Free energy of a lattice gas with plaquette interactions

Each site of the infinite square lattice is empty (0) or occupied (1). Every 2×2 block has Boltzmann weight 1 with no particle or just a pair along y; 2 with one particle, just a pair along x or just a diagonal pair; and is otherwise forbidden. Bound κ = lim Z^(1/N), where Z sums these weights on a rectangle of N sites with free boundaries. The free energy per site is −kT ln κ.

Bounds are rounded outwards (lower ones down, upper ones up). Gaps and percentages come from the printed numbers.

Let λₙ and μₙ be the growth factors of Z per row on an open strip and on a cylinder, with rows of n sites along x. Building Z column by column instead uses a matrix S that is symmetric, because the weights are mirror symmetric. Rayleigh's principle for S, with half of a strip as trial vector, gives κ^(n−m) ≥ λₙ/λₘ for odd m < n, and tr Sⁿ gives κⁿ ≤ μₙ for even n (Calkin–Wilf).

Each growth factor is the top eigenvalue of a transfer matrix T. Rows equivalent under spatial symmetry form one class. Entry (i, j) sums the weights of all rows of class j that can follow one of class i. Rows that are forbidden, or that nothing can follow, are left out.

Strip of 1, on 0, 1: T = [1 1; 1 1], so λ₁ = 2.
Strip of 2, on 00, 01, 11: T = [1 4 2; 2 3 0; 2 0 0] has the characteristic factor x² − 3x − 12, so λ₂ = (3 + √57)/2 ≈ 5.2749.
Cylinder of 2, joined both ways round, on 00, 01, 11: T = [1 8 4; 4 5 0; 4 0 0] has the characteristic factor x³ − 6x² − 43x + 80, so μ₂ ≈ 9.6086.
Strip of 3, on 000, 001, 010, 011, 101, 111: T = [1 4 4 8 4 4; 2 5 4 4 2 0; 4 8 1 0 4 0; 4 4 0 0 0 0; 4 4 4 0 1 0; 4 0 0 0 0 0] maps (24, 20, 22, 11, 18, 6) to (376, 316, 350, 176, 282, 96), so 376/24 ≤ λ₃ ≤ 96/6. Numerically, λ₃ ≈ 15.796.
Cylinder of 3, on 000, 001, 011, 111: T = [1 12 24 8; 4 17 8 0; 8 8 0 0; 8 0 0 0] maps (20, 17, 11, 6) to (536, 457, 296, 160), so 160/6 ≤ μ₃ ≤ 296/11. Numerically, μ₃ ≈ 26.864.
Strip of 4, on 0000, 0001, 0010, 0011, 0101, 0110, 0111, 1001, 1011, 1111: T = [1 4 8 8 16 8 16 4 16 8; 2 5 12 8 12 8 8 2 4 0; 4 12 9 8 10 0 0 8 8 0; 4 8 8 8 0 0 0 0 0 0; 8 12 10 0 9 0 0 4 0 0; 8 16 0 0 0 0 0 8 0 0; 8 8 0 0 0 0 0 0 0 0; 4 4 16 0 8 8 0 1 0 0; 8 4 8 0 0 0 0 0 0 0; 8 0 0 0 0 0 0 0 0 0] maps (48, 40, 43, 22, 37, 27, 15, 33, 19, 8) to (2276, 1910, 2021, 1032, 1759, 1288, 704, 1585, 888, 384), so 888/19 ≤ λ₄ ≤ 1585/33. Numerically, λ₄ ≈ 47.393.
Cylinder of 4, on 0000, 0001, 0011, 0101, 0111, 1111: T = [1 16 32 32 64 16; 4 33 32 20 16 0; 8 32 16 0 0 0; 16 40 0 17 0 0; 16 16 0 0 0 0; 16 0 0 0 0 0] maps (36, 31, 19, 28, 13, 7) to (2980, 2543, 1584, 2292, 1072, 576), so 2292/28 ≤ μ₄ ≤ 1584/19. Numerically, μ₄ ≈ 82.365.

Each eigenvalue lies between a Rayleigh quotient and the largest ratio (Tv)ᵢ/vᵢ of a positive vector (Collatz–Wielandt), and what follows uses those enclosures unrounded, or the exact values. The table skips some odd n, takes the best m, and gives the least gap so far in ln κ over the estimated entropy, Δ ≈ 0.470 per site.
n | m | κ ≥ | κ ≤ | gap/Δ | time
2 | 1 | 2.6374 | 3.0998 | 34% | <0.01 s
3 | 1 | 2.8103 | – | 21% | <0.01 s
4 | 3 | 3.0003 | 3.0126 | 0.87% | <0.01 s
5 | 3 | 3.0054 | – | 0.51% | <0.01 s
6 | 5 | 3.00895 | 3.00963 | 0.048% | <0.01 s
8 | 7 | 3.009423 | 3.009474 | 0.0036% | <0.01 s
10 | 9 | 3.0094612 | 3.0094654 | 0.00030% | 0.03 s
12 | 11 | 3.00946440 | 3.00946475 | 2.5×10⁻⁵% | 0.04 s
14 | 13 | 3.009464683 | 3.009464713 | 2.1×10⁻⁶% | 0.2 s

Parity matters here: λ₅/λ₄ = 3.0106 exceeds κ and μ₃^(1/3) = 2.995 is below κ. In ln κ, the row n = 4 lies 0.65% of Δ below the best lower bound and 0.22% above the best upper one, whereas the naive λ₄^(1/4) = 2.624 lies 29% below the lower. Strips and cylinders with rows along y give 3.0085 ≤ κ ≤ 3.0100 up to n = 10.

Altogether 1.1017622167 ≤ ln κ ≤ 1.1017622268. Averaging each interaction independently, like Pauling, gives κ ≈ 2 × 19/16 = 2.3750, whose logarithm lies 50% of Δ below the lower bound.